The anatomy of a DQG certificate for cyanoborane (H₂BCN), (10e, 10o)

The model geometry is planar C2v, with these bond lengths in Å: B–C 1.53; C–N 1.16; each B–H 1.20. Angles: B–C–N 180°, H1–B–C 119°. H is the Coulomb Hamiltonian of 10 electrons in the 10 natural orbitals of a ¹A₁ CASSCF/cc-pVDZ solution, with 5 inner orbitals (4 a₁, 1 b₂) kept full. This finite model is defined by its integrals in double precision, and its lower bounds say nothing about the continuum.

Orbitals (C2v labels; main atomic weights; outer means beyond the valence shells):
1 (a₁): σ(C–N); N 2s 73%, C 2s 13%
2 (a₁): σ(B–C); C 2s 34%, B 2p 23%, N 2p 17%
3 (a₁): σ(C–N); N 2p 52%, C 2p 37%
4 (b₂): in-plane π(C–N); N 2p 55%, C 2p 44%
5 (b₁): π(C–N); C 2p 49%, N 2p 48%
6 (b₁): π*(C–N); N 2p 51%, C 2p 44%
7 (b₂): in-plane π*(C–N); C 2p 53%, N 2p 44%
8 (a₁): σ*(B–C, C–N); C 2s 47%, N 2p 19%, N 2s 12%
9 (a₁): σ*(B–C, C–N); C 2p 36%, B 2p 23%, B 2s 18%
10 (b₁): partly outer

The determinant Φ with occupations |2222200000⟩ lies at −118.1485 hartree. E is H's lowest singlet eigenvalue, in millihartree (mEh) from there, and −E will be called the correlation energy. Which spin and symmetry blocks of the D, Q and G conditions carry the lower bound, and which squares hold its slack?

Energy bounds are rounded outwards (lower ones down, upper ones up). The gaps and percentages that follow come from the printed numbers, except the channels' shares in Φ and Ψ, which are rounded to add up to 100%.

⟨H⟩ is linear in the one- and two-electron density matrices (the moments), so its minimum under conditions that every state obeys is a lower bound, here certified in interval arithmetic. The minimizing moments are called the optimum. With annihilators a, occupations n = a†a and their total N, ⟨B†B⟩ ≥ 0 for any linear combination B of monomials aa (D), a†a† (Q) or a†a (G). For aaa (T1) or a†aa (T2), the three-electron terms cancel in ⟨B†B + BB†⟩ ≥ 0. T2′ is ⟨B†B + CC†⟩ ≥ 0, where C is of type a†aa and B adds single annihilators to it. The moments are spin-invariant, and obey the sum rules ⟨X(N − 10)⟩ = ⟨XS_z⟩ = 0 for X = 1 or a†a. So the 10 electrons form 15 singlet and 30 triplet pairs, as do the 10 holes. The singlet operators are P(p,q) = (a_p↑a_q↓ + a_q↑a_p↓)/√2, P(p,p) = a_p↑a_p↓ and C(p,q) = (a†_p↑a_q↑ + a†_p↓a_q↓)/√2, and the triplets are represented by R(p,q) = a_p↑a_q↑ and M(p,q) = a†_p↑a_q↓. Each condition thus splits into a singlet and a triplet channel, which are matrices with a row for each operator.

Full CI (5,072 ¹A₁ functions) gives a state Ψ with the leading weights |2222200000⟩ 0.915, |2221111000⟩ 0.019, |2222020000⟩ 0.016, |2220202000⟩ 0.014, |2212110100⟩ 0.0046, |2211201100⟩ 0.0041 and occupations 1.993, 1.983, 1.978, 1.939, 1.931, 0.071, 0.065, 0.023, 0.011, 0.007. Ψ proves E ≤ −158.214 and is numerically exact, so a lower bound's gap to that is its own slack. DQG gives E ≥ −190.8 in 0.5 s, a gap of 32.586 mEh, or 21% of the correlation energy.

The multipliers found write H − L = Σ w B†B, with L the bound and w ≥ 0 in mEh, up to the sum rules and the spin average. So in Φ the squares add up to −L = 190.8 mEh. These are the largest, with the leading terms of each normalized B (all such details are uncertified).
block | terms of B that annihilate Φ | its other terms | w | ⟨B†B⟩ in Φ | product
G singlet A₁ | 0.50 C(3,8) − 0.39 C(4,7) − 0.38 C(5,6) + … | −0.20 C(2,2) − 0.15 C(7,4) − 0.15 C(6,5) + 0.13 C(1,1) + 0.08 C(8,3) + … | 1784 | 0.056 | 99.9
G singlet A₁ | 0.49 C(3,9) − 0.38 C(2,8) − 0.38 C(5,10) + … | −0.19 C(2,2) + 0.14 C(3,3) − 0.07 C(10,5) + 0.06 C(9,3) + 0.06 C(4,4) + … | 1022 | 0.014 | 14.3
G triplet A₁ | 0.41 M(3,9) − 0.38 M(3,8) + 0.34 M(4,7) + … | −0.09 M(7,4) − 0.09 M(6,5) + 0.03 M(8,2) + 0.03 M(8,3) − 0.03 M(9,3) + … | 693 | 0.020 | 13.9
Q singlet A₁ | 0.80 P†(1,1) − 0.42 P†(1,2) + 0.24 P†(2,2) + … | 0.08 P†(6,6) + 0.08 P†(7,7) − 0.03 P†(6,10) + 0.02 P†(8,8) + 0.02 P†(10,10) + … | 709 | 0.014 | 9.93
That is 72% of the sum.

In Ψ they add up to the gap, and the bound would be exact if every B annihilated Ψ. These are the largest there.
block | terms of B that annihilate Φ | its other terms | w | ⟨B†B⟩ in Ψ | product
G singlet A₁ | 0.49 C(3,9) − 0.38 C(2,8) − 0.38 C(5,10) + … | −0.19 C(2,2) + 0.14 C(3,3) − 0.07 C(10,5) + 0.06 C(9,3) + 0.06 C(4,4) + … | 1022 | 0.0020 | 2.04
G singlet A₁ | 0.50 C(3,8) − 0.39 C(4,7) − 0.38 C(5,6) + … | −0.20 C(2,2) − 0.15 C(7,4) − 0.15 C(6,5) + 0.13 C(1,1) + 0.08 C(8,3) + … | 1784 | 0.0011 | 1.96
G singlet B₁ | 0.67 C(3,10) − 0.34 C(2,6) + 0.30 C(6,8) + … | −0.06 C(6,2) + 0.06 C(10,3) + 0.04 C(6,1) + 0.02 C(9,5) + 0.02 C(8,5) + … | 656 | 0.0028 | 1.84
G singlet B₂ | 0.64 C(4,8) − 0.45 C(3,7) − 0.43 C(1,7) + … | −0.05 C(7,1) + 0.04 C(8,4) − 0.03 C(7,2) + 0.01 C(7,3) | 439 | 0.0026 | 1.14
That is 21% of the sum.

Each channel's share of those two sums, over all its squares before rounding, and the bound without it:
channel | rows | in Φ | in Ψ | E ≥ without it | factor on the gap
D singlet | 55 | 6% | 7% | −196.8 | ×1.18
D triplet | 45 | < 1% | 8% | −192.7 | ×1.06
Q singlet | 55 | 10% | 12% | −206.1 | ×1.47
Q triplet | 45 | < 1% | 3% | −191.7 | ×1.03
G singlet | 100 | 73% | 54% | −1136 | ×30.0
G triplet | 100 | 11% | 16% | −205.4 | ×1.45

Without the G singlet, the optimum violates G, for example on orbitals 4 [in-plane π(C–N)], 5 [π(C–N)], 6 [π*(C–N)] and 7 [in-plane π*(C–N)]. Take B₁ = a†₆↑a₅↑, B₂ = a†₄↑a₇↑ and B₃ = a†₄↓a₇↓.
rounded mean of | Ψ | optimum
B₁†B₁ = n₅↑(1−n₆↑) = n₅↑ − n₅↑n₆↑ | 0.960 | 0.690
B₂†B₂ = (1−n₄↑)n₇↑ = n₇↑ − n₄↑n₇↑ | 0.028 | 0.181
B₃†B₃ = (1−n₄↓)n₇↓ = n₇↓ − n₄↓n₇↓ | 0.028 | 0.181
B₁†B₂ = a†₅↑a₆↑a†₄↑a₇↑ = −a†₄↑a†₅↑a₇↑a₆↑ | −0.050 | −0.363
B₁†B₃ = a†₅↑a₆↑a†₄↓a₇↓ = −a†₄↓a†₅↑a₇↓a₆↑ | −0.081 | −0.356
B₂†B₃ = a†₇↑a₄↑a†₄↓a₇↓ = −a†₄↓a†₇↑a₇↓a₄↑ | 0.010 | −0.007
For B = B₁ + B₂ + B₃, the last column gives ⟨B†B⟩ = 0.690 + 0.181 + 0.181 − 2×0.363 − 2×0.356 − 2×0.007 = −0.400, against 0.774 in Ψ.

Without the Q singlet, the optimum violates Q, for example on orbitals 1 [σ(C–N)], 4 [in-plane π(C–N)] and 7 [in-plane π*(C–N)]. Take B₁ = a†₇↑a†₇↓, B₂ = a†₄↑a†₄↓ and B₃ = a†₁↑a†₁↓.
rounded mean of | Ψ | optimum
B₁†B₁ = (1−n₇↑)(1−n₇↓) = 1 − n₇↑ − n₇↓ + n₇↑n₇↓ | 0.954 | 0.949
B₂†B₂ = (1−n₄↑)(1−n₄↓) = 1 − n₄↑ − n₄↓ + n₄↑n₄↓ | 0.017 | 0.018
B₃†B₃ = (1−n₁↑)(1−n₁↓) = 1 − n₁↑ − n₁↓ + n₁↑n₁↓ | 0.002 | 0.007
B₁†B₂ = a₇↓a₇↑a†₄↑a†₄↓ = a†₄↑a†₄↓a₇↓a₇↑ | −0.122 | −0.137
B₁†B₃ = a₇↓a₇↑a†₁↑a†₁↓ = a†₁↑a†₁↓a₇↓a₇↑ | −0.025 | −0.081
B₂†B₃ = a₄↓a₄↑a†₁↑a†₁↓ = a†₁↑a†₁↓a₄↓a₄↑ | 0.004 | −0.007
For B = B₁ + 3B₂ + 3B₃, the last column gives ⟨B†B⟩ = 0.949 + 9×0.018 + 9×0.007 − 6×0.137 − 6×0.081 − 18×0.007 = −0.260, against 0.315 in Ψ.

Without the G triplet, the optimum violates G, for example on orbitals 5 [π(C–N)], 7 [in-plane π*(C–N)] and 10 [partly outer]. Take B₁ = a†₅↑a₅↓, B₂ = a†₇↑a₇↓ and B₃ = a†₁₀↑a₁₀↓.
rounded mean of | Ψ | optimum
B₁†B₁ = (1−n₅↑)n₅↓ = n₅↓ − n₅↑n₅↓ | 0.0149 | 0.0132
B₂†B₂ = (1−n₇↑)n₇↓ = n₇↓ − n₇↑n₇↓ | 0.0140 | 0.0068
B₃†B₃ = (1−n₁₀↑)n₁₀↓ = n₁₀↓ − n₁₀↑n₁₀↓ | 0.0021 | 0.0011
B₁†B₂ = a†₅↓a₅↑a†₇↑a₇↓ = a†₅↓a†₇↑a₇↓a₅↑ | 0.0030 | 0.0101
B₁†B₃ = a†₅↓a₅↑a†₁₀↑a₁₀↓ = a†₅↓a†₁₀↑a₁₀↓a₅↑ | −0.0011 | −0.0040
B₂†B₃ = a†₇↓a₇↑a†₁₀↑a₁₀↓ = a†₇↓a†₁₀↑a₁₀↓a₇↑ | 0.0000 | 0.0027
For B = B₁ − B₂ + B₃, the last column gives ⟨B†B⟩ = 0.0132 + 0.0068 + 0.0011 − 2×0.0101 − 2×0.0040 − 2×0.0027 = −0.0125, against 0.0228 in Ψ.

Without the D singlet, the optimum violates D, for example on orbitals 5 [π(C–N)], 6 [π*(C–N)] and 10 [partly outer]. Take B₁ = a₅↓a₅↑, B₂ = a₆↓a₆↑ and B₃ = a₁₀↓a₁₀↑.
rounded mean of | Ψ | optimum
B₁†B₁ = n₅↑n₅↓ | 0.951 | 0.947
B₂†B₂ = n₆↑n₆↓ | 0.021 | 0.024
B₃†B₃ = n₁₀↑n₁₀↓ | 0.001 | 0.005
B₁†B₂ = a†₅↑a†₅↓a₆↓a₆↑ | −0.129 | −0.146
B₁†B₃ = a†₅↑a†₅↓a₁₀↓a₁₀↑ | −0.028 | −0.061
B₂†B₃ = a†₆↑a†₆↓a₁₀↓a₁₀↑ | 0.004 | −0.003
For B = B₁ + 4B₂ + 4B₃, the last column gives ⟨B†B⟩ = 0.947 + 16×0.024 + 16×0.005 − 8×0.146 − 8×0.061 − 32×0.003 = −0.341, against 0.175 in Ψ.

Without the D triplet, the optimum violates D, for example on orbitals 2 [σ(B–C)], 3 [σ(C–N)] and 8, 9 [σ*(B–C, C–N)]. Take B₁ = a₈↑a₃↑ and B₂ = a₉↑a₂↑.
rounded mean of | Ψ | optimum
B₁†B₁ = n₃↑n₈↑ | 0.0048 | 0.0034
B₂†B₂ = n₂↑n₉↑ | 0.0034 | 0.0025
B₁†B₂ = a†₃↑a†₈↑a₉↑a₂↑ | 0.0025 | 0.0041
In the last column the cross term's size exceeds the Cauchy–Schwarz limit √(0.0034×0.0025) = 0.0029. For B = B₁ − B₂, ⟨B†B⟩ = 0.0034 + 0.0025 − 2×0.0041 = −0.0023, against 0.0032 in Ψ.

Dropping a single symmetry block of G gives these lower bounds, and factors on the gap.
symmetry | rows | singlet | triplet
A₁ | 38 | −1118 (×29.5) | −203.8 (×1.40)
A₂ | 12 | −194.9 (×1.13) | −190.9 (×1.00)
B₁ | 30 | −222.2 (×1.96) | −191.4 (×1.02)
B₂ | 20 | −199.9 (×1.28) | −191.1 (×1.01)

Adding three-index channels to DQG, one at a time:
added | rows | E ≥ | gap closed | seconds
T1 doublet | 330 | −172.87 | 55% | 0.9
T1 quartet | 120 | −185.8 | 15% | 0.4
T2′ doublet | 1010 | −159.501 | 96% | 7.3
T2′ quartet | 450 | −173.26 | 54% | 1.2
all four | 1910 | −159.501 | 96% | 9.3